Order of two Bloch levels at L in a face-centred cubic lattice with space group Fm3̄

A particle in the infinite continuum has H = −∇² + V, with

V = −4 C₁ + 0.6 C₂ + 0.3 C₃
C₁ = cos x cos y cos z
C₂ = cos 2x + cos 2y + cos 2z
C₃ = cos(4x + 2y) + cos(4x − 2y) + cyclic

Lengths are in units of a/2π and energies of (2πħ/a)²/2m, for a cube of side a. Reciprocal vectors G = (h, j, l) have integer entries that are all even or all odd, and |G|² = h² + j² + l².

At Bloch vector k = (1/2, 1/2, 1/2), sector A is odd under (x, y, z) → (−y, −z, −x). Sector B is even under (−y, −z, −x). Bound their lowest levels, E_A and E_B, and Δ = E_B − E_A. “+ cyclic” adds the two images, under x → y → z → x, of all the terms before it in its sum.

Bounds are rounded outwards (lower ones down, upper ones up), and each term in a sum's upper bound is rounded up. Percentages, and bounds on Δ for this V, come from the printed numbers.

Term by term V ≥ −(4×1 + 0.6×3 + 0.3×6) = −7.6, and subdividing the cell proves V ≥ v = −3.61.

Sector A has symmetrized waves of kinetic energy 0.75, 2.75, 4.75, …, of which nine are needed.

function | kinetic energy t | mean square
f₁ = sin(x/2 + y/2 + z/2) | 0.75 | 1/2
f₂ = sin(3x/2 − y/2 − z/2) + cyclic | 2.75 | 3/2
f₃ = sin(3x/2 + 3y/2 − z/2) + cyclic | 4.75 | 3/2
f₄ = sin(5x/2 + y/2 + z/2) + cyclic | 6.75 | 3/2
f₅ = sin(3x/2 + 3y/2 + 3z/2) | 6.75 | 1/2
f₆ = sin(7x/2 + 3y/2 − z/2) + cyclic | 14.75 | 3/2
f₇ = sin(7x/2 − 5y/2 − z/2) + cyclic | 18.75 | 3/2
f₈ = sin(9x/2 − 3y/2 + z/2) + cyclic | 22.75 | 3/2
f₉ = sin(9x/2 + 5y/2 + z/2) + cyclic | 26.75 | 3/2

C₁f₁ = −(1/8) f₁ + (1/8) f₂ + (1/8) f₃ + (1/8) f₅
C₂f₁ = −(1/2) f₂ + (1/2) f₄
C₃f₁ = −(1/2) f₆ − (1/2) f₇ + (1/2) f₈ + (1/2) f₉
Vf₁ = 0.5 f₁ − 0.8 f₂ − 0.5 f₃ + 0.3 f₄ − 0.5 f₅ − 0.15 f₆ − 0.15 f₇ + 0.15 f₈ + 0.15 f₉

So f₁ has energy θ = 0.75 + 0.5 = 1.25, and squared couplings (after normalization) w₂ = 0.8²×3 = 1.92, w₃ = 0.5²×3 = 0.75, w₄ = 0.3²×3 = 0.27, w₅ = 0.5² = 0.25, w₆ = 0.15²×3 = 0.0675, w₇ = 0.15²×3 = 0.0675, w₈ = 0.15²×3 = 0.0675 and w₉ = 0.15²×3 = 0.0675. W = V − v is nonnegative with mean 4.11 in f₁, so Cauchy–Schwarz gives W ≥ |Wf₁⟩⟨Wf₁|/⟨f₁, Wf₁⟩ (Aronszajn). This rank-one term lifts the lowest level of −∇² + v from −2.86 to at least E, for any E between that and the next level, −0.86, at which Σ w/(t + v − E) ≤ 4.11²/(E + 2.86) − 4.11. At E = −1.21 the left side is 1.92/0.35 + 0.75/2.35 + 0.52/4.35 + 0.0675/12.35 + 0.0675/16.35 + 0.0675/20.35 + 0.0675/24.35 ≤ 5.486 + 0.320 + 0.120 + 0.006 + 0.005 + 0.004 + 0.003 = 5.944 and the right is at least 6.127, so E_A ≥ −1.21. V averages 1 in f₂, so f₁ + u f₂ has energy (1.25 − 4.8 u + 11.25 u²)/(1 + 3 u²), and u = 0.26 gives E_A ≤ 0.64.

Sector B starts at t = 0.75, 2.75, 4.75, …, of which nine are needed.

function | t | mean square
g₁ = cos(x/2 + y/2 + z/2) | 0.75 | 1/2
g₂ = cos(3x/2 − y/2 − z/2) + cyclic | 2.75 | 3/2
g₃ = cos(3x/2 + 3y/2 − z/2) + cyclic | 4.75 | 3/2
g₄ = cos(5x/2 + y/2 + z/2) + cyclic | 6.75 | 3/2
g₅ = cos(3x/2 + 3y/2 + 3z/2) | 6.75 | 1/2
g₆ = cos(7x/2 + 3y/2 − z/2) + cyclic | 14.75 | 3/2
g₇ = cos(7x/2 − 5y/2 − z/2) + cyclic | 18.75 | 3/2
g₈ = cos(9x/2 − 3y/2 + z/2) + cyclic | 22.75 | 3/2
g₉ = cos(9x/2 + 5y/2 + z/2) + cyclic | 26.75 | 3/2

C₁g₁ = (1/8) g₁ + (1/8) g₂ + (1/8) g₃ + (1/8) g₅
C₂g₁ = (1/2) g₂ + (1/2) g₄
C₃g₁ = (1/2) g₆ + (1/2) g₇ + (1/2) g₈ + (1/2) g₉
Vg₁ = −0.5 g₁ − 0.2 g₂ − 0.5 g₃ + 0.3 g₄ − 0.5 g₅ + 0.15 g₆ + 0.15 g₇ + 0.15 g₈ + 0.15 g₉

Here θ = 0.75 − 0.5 = 0.25, and w₂ = 0.2²×3 = 0.12, w₃ = 0.5²×3 = 0.75, w₄ = 0.3²×3 = 0.27, w₅ = 0.5² = 0.25, w₆ = 0.15²×3 = 0.0675, w₇ = 0.15²×3 = 0.0675, w₈ = 0.15²×3 = 0.0675 and w₉ = 0.15²×3 = 0.0675. Now W has mean 3.11, and E = −0.95 lies between −2.86 and −0.86. The sum is 0.12/0.09 + 0.75/2.09 + 0.52/4.09 + 0.0675/12.09 + 0.0675/16.09 + 0.0675/20.09 + 0.0675/24.09 ≤ 1.334 + 0.359 + 0.128 + 0.006 + 0.005 + 0.004 + 0.003 = 1.839, against 3.11²/1.91 − 3.11 ≥ 1.953, so E_B ≥ −0.95. V averages 0 in g₃, so g₁ + u g₃ has energy (0.25 − 3 u + 14.25 u²)/(1 + 3 u²), and u = 0.11 gives E_B ≤ 0.09.

So far −1.59 ≤ Δ ≤ 1.3, which leaves the order open. Now let P project on a sector's n functions of least kinetic energy, listed above or not. Ritz's upper bound ignores the rest. Schur's lower bound keeps the couplings to them, but lowers V to −3.61 among them. Aronszajn's lowers W = V + 3.61 ≥ 0 to WP(PWP)⁻¹PW, and also bounds the second level, which Temple's inequality needs.

sector | n | Ritz (upper) | Schur | Aronszajn | Temple | (upper − best lower)/splitting | time
A | 1 | 1.25 | −1.64 | −1.21 | no bound | 458% | 4 ms
A | 3 | 0.61 | 0.43 | 0.44 | 0.21 | 32% | 4 ms
A | 7 | 0.536 | 0.507 | 0.508 | 0.394 | 5.2% | 5 ms
A | 17 | 0.5202 | 0.5128 | 0.5128 | 0.4610 | 1.4% | 6 ms
A | 40 | 0.51388 | 0.51368 | 0.51368 | 0.51134 | 0.037% | 12 ms
A | 94 | 0.51370293 | 0.51370209 | 0.51370210 | 0.51368122 | 0.00015% | 32 ms
B | 1 | 0.25 | −1.02 | −0.95 | no bound | 223% | 4 ms
B | 3 | 0.029 | −0.072 | −0.065 | −0.339 | 18% | 4 ms
B | 7 | −0.005 | −0.029 | −0.028 | −0.207 | 4.3% | 5 ms
B | 17 | −0.0171 | −0.0245 | −0.0244 | −0.1075 | 1.4% | 6 ms
B | 40 | −0.023320 | −0.023414 | −0.023413 | −0.025355 | 0.017% | 12 ms
B | 94 | −0.02340377 | −0.02340465 | −0.02340465 | −0.02343807 | 0.00016% | 32 ms

Hence −0.53710758 ≤ Δ ≤ −0.53710587, and B is lower. Among all the levels at this k (uncertified), E_A is band 2 and E_B is band 1.

First-order perturbation theory gives Δ = −1. Second order gives 1.25 − 1.92/2 − 0.75/4 − 0.52/6 − 0.0675/14 − 0.0675/18 − 0.0675/22 − 0.0675/26 ≈ 0.002 for A, which is provably too low, by about 95% of |Δ|. For B it gives 0.25 − 0.12/2 − 0.75/4 − 0.52/6 − 0.0675/14 − 0.0675/18 − 0.0675/22 − 0.0675/26 ≈ −0.098, which is provably too low, by about 14% of |Δ|.

By Hellmann–Feynman, ⟨C⟩ is a level's slope in that term's amplitude. The means in the converged states are uncertified, and the last column is proved.

term | mean in f₁ | in state A | in g₁ | in state B | Δ without the term
C₁ | −1/8 | 0.06 | 1/8 | 0.28 | [−0.000001, 0.000001]
C₂ | 0 | −0.63 | 0 | 0.29 | [−1.18, −1.17]
C₃ | 0 | −0.13 | 0 | −0.10 | [−0.545, −0.544]